Is there a complete gap above band 2 of a base-centred orthorhombic lattice with space group Cmcm?

An atom in the infinite continuum has H = −∇² + V with

V = −4 cos x cos y − 4 sin 2y sin z.

The coordinates are the phases bᵢ·r of the conventional cell's reciprocal basis, so ∇² = ∂x² + 1.5∂y² + 2∂z², with energies in units of ħ²b₁²/2m. Reciprocal vectors G = (h, j, l) have integer entries with h + j even, and |G|² = h² + 1.5j² + 2l². Bound Δ = min E₃(k) − max E₂(k), over the whole Brillouin zone of the primitive cell.

Bounds are rounded outwards (lower ones down, upper ones up), and squared distances are rounded up. Percentages and bounds on Δ come from the printed numbers, unless marked “before rounding” or “by slope”.

Term by term V ≥ −(4×1 + 4×1) = −8, and subdividing the cell proves V ≥ v = −7.05. Treated as separate oscillators (uncertified), the wells give Δ ≈ 2.5.

well at (in units of π) | per primitive cell | V | curvatures κ | quanta √(2κ) | lowest level
(0, 0.20, 1/2) | 2 | −7.04 | 3.22, 7.64, 27.8 | 2.54, 3.91, 7.46 | −0.09

Symmetry and time reversal leave 1/8 of the zone, a polyhedron with corners Γ = (0, 0, 0), (0, 0, 1/2), (1, 0, 0), (1, 1/6, 0), (0, 5/6, 0), (1, 0, 1/2), (1, 1/6, 1/2) and (0, 5/6, 1/2), where |k|² ≤ 37/24. Plane waves up to a cutoff give upper bounds. On the rest H(k) ≥ d(G) = (|G| − |k|max)² − 7.05. If every d exceeds 1.1, subtracting Σ V|G⟩⟨G|V/(d − 1.1) over them (Schur) gives a lower matrix, whose levels below 1.1 are lower bounds at every k. Where a coarse search puts the edges, the two matrices give:

G² up to | waves | least d | E₂ at Γ | E₃ at (1, 0, 0)
8 | 29 | (√10 − 1.24)² − 7.05 ≈ −3.4 | ≤ −0.248, no lower bound | ≤ 0.555, no lower bound
14.5 | 73 | (√16 − 1.24)² − 7.05 ≈ 0.6 | ≤ −0.503, no lower bound | ≤ 0.091, no lower bound
24.5 | 159 | (√26 − 1.24)² − 7.05 ≈ 7.8 | [−0.597, −0.539] | [0.038, 0.053]
36 | 267 | (√38 − 1.24)² − 7.05 ≈ 17.2 | [−0.5554, −0.5530] | [0.04704, 0.04751]
50.5 | 441 | (√52.5 − 1.24)² − 7.05 ≈ 29.0 | [−0.55414, −0.55402] | [0.047246, 0.047304]

With 441 waves, the symmetry points and corners (not all listed) show that Δ ≤ 0.048 + 0.555 = 0.603:

k | levels for V = 0 | lower bands, roughly | E₂ | E₃
Γ | 0, 2 (×2) | −1.85 | [−0.555, −0.554] | [0.514, 0.515]
(0, 0, 1/2) | 1/2 (×2), 3 (×8) | −1.42 | [−1.419, −1.418] | [1.018, 1.019]
(1/2, 1/2, 0) | 5/8 (×2), 21/8 (×6) | −1.76 | [−0.598, −0.597] | [0.295, 0.296]
(1, 0, 0) | 1 (×2), 3/2 (×2) | −1.68 | [−0.609, −0.608] | [0.047, 0.048]
(1/2, 1/2, 1/2) | 9/8 (×4) | −1.35 | [−1.347, −1.346] | [0.594, 0.596]

In between, use that H(k) − |k|² is affine in k. Cut the domain into six cells and freeze the two lowest states of each centre. Their top Ritz value is at least E₂ and convex in k, so the corners prove E₂ ≤ 0.209:

corners | top Ritz value there
Γ, (0, 0, 1/2), (1, 0, 1/2), (1, 1/6, 1/2) | 0.017, −1.166, −0.971, −0.935
Γ, (0, 0, 1/2), (1, 1/6, 1/2), (0, 5/6, 1/2) | −0.042, −1.225, −0.723, −0.675
Γ, (1, 0, 0), (1, 0, 1/2), (1, 1/6, 1/2) | 0.209, −0.232, −1.099, −1.044
Γ, (1, 0, 0), (1, 1/6, 0), (1, 1/6, 1/2) | 0.098, −0.426, −0.425, −0.776
Γ, (1, 1/6, 0), (0, 5/6, 0), (0, 5/6, 1/2) | −0.016, 0.200, −0.174, −0.569
Γ, (1, 1/6, 0), (1, 1/6, 1/2), (0, 5/6, 1/2) | 0.070, 0.005, −0.937, −0.469

For E₃, cut the domain afresh, and in each cell add to the lower matrix a large multiple of the projector on the centre's two lowest states. That has rank two, so the least eigenvalue μ is still at most E₃. For any point c, μ − |k − c|² is concave in k, so its least value at the corners bounds the whole cell. With rounded entries this gives E₃ ≥ −0.604:

corners | μ there | c | squared distance to c | least difference
Γ, (0, 0, 1/2), (1, 0, 1/2), (1, 1/6, 1/2) | 0.157, 0.810, 0.233, 0.245 | (0.47, 0.06, 0.24) | 0.342, 0.362, 0.422, 0.434 | −0.189
Γ, (0, 0, 1/2), (1, 1/6, 1/2), (0, 5/6, 1/2) | 0.157, 0.958, 0.072, 0.476 | (0.44, 0.24, 0.32) | 0.485, 0.345, 0.387, 0.787 | −0.328
Γ, (1, 0, 0), (1, 0, 1/2), (1, 1/6, 1/2) | 0.240, −0.035, 0.413, 0.431 | (0.64, 0.01, 0.03) | 0.412, 0.132, 0.572, 0.609 | −0.178
Γ, (1, 0, 0), (1, 1/6, 0), (1, 1/6, 1/2) | 0.313, −0.037, −0.007, 0.413 | (0.68, 0.02, 0.04) | 0.467, 0.107, 0.138, 0.558 | −0.154
Γ, (1, 1/6, 0), (0, 5/6, 0), (0, 5/6, 1/2) | 0.406, −0.330, 0.004, 0.430 | (0.6, 0.43, 0.04) | 0.641, 0.268, 0.608, 1.028 | −0.604
Γ, (1, 1/6, 0), (1, 1/6, 1/2), (0, 5/6, 1/2) | 0.248, −0.166, 0.256, 0.321 | (0.61, 0.43, 0.19) | 0.722, 0.329, 0.449, 0.809 | −0.495

Conversely, E₂ ≥ −0.55414 at Γ and E₃ ≤ 0.047304 at (1, 0, 0), so Δ ≤ 0.601444. The slack is the distance to that, as a share of its size. Now bisect the worst cell repeatedly, each half keeping its parent's bound if that is better. Here the corner values and distances aren't rounded. For comparison, the last column uses only that √(E + 7.05) has slope at most 1 in k, with at least as many cells.

cells | max E₂ ≤ | min E₃ ≥ | Δ ≥ | slack | time | Δ ≥, by slope
6 + 6 | 0.209 | −0.599 | −0.808 | 234% | 1.0 s | −8.152
8 + 8 | 0.104 | −0.491 | −0.595 | 199% | 1.6 s | −7.511
40 + 40 | −0.234 | −0.037 | 0.197 | 67% | 10 s | −3.837
200 + 200 | −0.502 | 0.047 | 0.549 | 8.7% | 51 s | −1.756
800 + 200 | −0.5517 | 0.0471 | 0.5988 | 0.44% | 76 s | −0.713

So 0.5988 ≤ Δ ≤ 0.601444, and the gap is complete. Before rounding, the cutoff's uncertainty in the two levels behind the upper bound makes up 6.4% of this interval. Discarding the cells whose bounds rule them out puts the minimum within 0.046 of (1, 0, 0), up to symmetry. The oscillator estimate is about 4.2 times the gap.

The same proof at other depths gives:

V scaled by | max E₂ | min E₃ | Δ
0.25 | [1.832, 1.853] | [1.072, 1.091] | [−0.781, −0.741]
0.5 | [1.234, 1.272] | [0.858, 0.886] | [−0.414, −0.348]
0.75 | [0.406, 0.448] | [0.464, 0.465] | [0.016, 0.059]
1 | [−0.55414, −0.5517] | [0.0471, 0.047304] | [0.5988, 0.601444]

The gap opens between 0.5 and 0.75 times this depth.